Relaxation rate of a birth–death process with pairwise autocatalysis

A count n = 0, 1, 2, … rises by one at rate b(n) = 16 + 6n + 0.1n(n − 1) (inflow + division + pairwise autocatalysis) and falls by one at rate d(n) = n(n + 2) (recombination with an excess partner). Bound the generator's gap Δ, with no cut-off on n.

Bounds are rounded outwards (lower ones down, upper ones up), and the constant B in Hardy's inequality is rounded up. Percentages come from the printed bounds.

For any observable f, the differences f(n+1) − f(n) decay under a tridiagonal matrix whose row n is −d(n), a(n) = b(n) + d(n+1), −b(n+1). Constants drop out, so its lowest level is Δ. A positive trial vector with successive ratios v(n) gives Chen's Barta-type bound Δ ≥ inf κ(n), κ = a(n) − d(n)/v(n−1) − b(n+1)v(n).
With v = 1, κ = 1.8n − 3, and runs −3, −1.2, 0.6, 2.4, 4.2, 6, …. Its least value is at n = 0, and gives no bound.

From π(n+1)/π(n) = b(n)/d(n+1), the equilibrium π runs 0.0032, 0.0173, 0.0474, 0.0892, 0.1286, 0.1514, 0.1514, 0.1322, 0.1028, 0.0722, 0.0465, 0.0276, 0.0153, 0.0079, 0.0039, …, with median 6. Hardy's inequality gives Δ ≥ 1/(4B), where B is the largest product of a tail's probability and the resistance Σ1/(πb) between it and the median. From the unrounded π, the largest on each side are 0.157 × 0.650 for n ≤ 3 and 0.279 × 0.242 for n ≥ 8. So Δ ≥ 1/(4 × 0.103) ≥ 2.42.

To force κ ≥ x, take p(n) = b(n+1)v(n) from the pivots p(n) = a(n) − x − b(n)d(n)/p(n−1):
n | b | d | a | p at x = 6.7, rounded down | at 6.8, up
0 | 16 | 0 | 19 | 12.3 | 12.2
1 | 22 | 3 | 30 | 17.93 | 17.8
2 | 28.2 | 8 | 43.2 | 23.91 | 23.73
3 | 34.6 | 15 | 58.6 | 30.19 | 29.93
4 | 41.2 | 24 | 76.2 | 36.74 | 36.37
5 | 48 | 35 | 96 | 43.57 | 43.01
6 | 55 | 48 | 118 | 50.7 | 49.82
7 | 62.2 | 63 | 142.2 | 58.21 | 56.75
8 | 69.6 | 80 | 168.6 | 66.24 | 63.69
9 | 77.2 | 99 | 197.2 | 75.11 | 70.4
10 | 85 | 120 | 228 | 85.49 | 76.32
11 | 93 | 143 | 261 | 98.73 | 79.95
12 | 101.2 | 168 | 296.2 | 117.2 | 76.75
13 | 109.6 | 195 | 333.6 | – | 48.34
14 | 118.2 | 224 | 373.2 | – | −181.3
As p(12) ≥ b(13), continue with v = 1. Then κ(13 + j) − 6.7 ≥ 1.8j + 13.7 ≥ 0, so Δ ≥ 6.7. The pivot −181.3 shows that a finite block has a level at or below 6.8, so Δ ≤ 6.8.

The same two tests, with x optimized:
pivots kept | tail v | Δ ≥ | Δ ≤ | width over the best upper bound | seconds
3 | 1 | 0.0689 | 12.5 | 184% | 0.03
6 | 1 | 3.93 | 9.16 | 77% | 0.03
9 | 1 | 6.12 | 7.58 | 22% | 0.02
13 | 1 | 6.730 | 6.857 | 1.9% | 0.03
16 | 1 | 6.7610 | 6.7732 | 0.18% | 0.04
19 | 1 | 6.76324 | 6.76401 | 0.011% | 0.03
22 | 1 | 6.76335 | 6.76339 | <0.001% | 0.03

So 6.76335 ≤ Δ ≤ 6.76339, a width of under 0.001% of the upper bound. Hardy reaches 36% of that bound. The test function n has ⟨b⟩/Var n ≈ 56.5/6.88, about 1.21 times that bound (uncertified).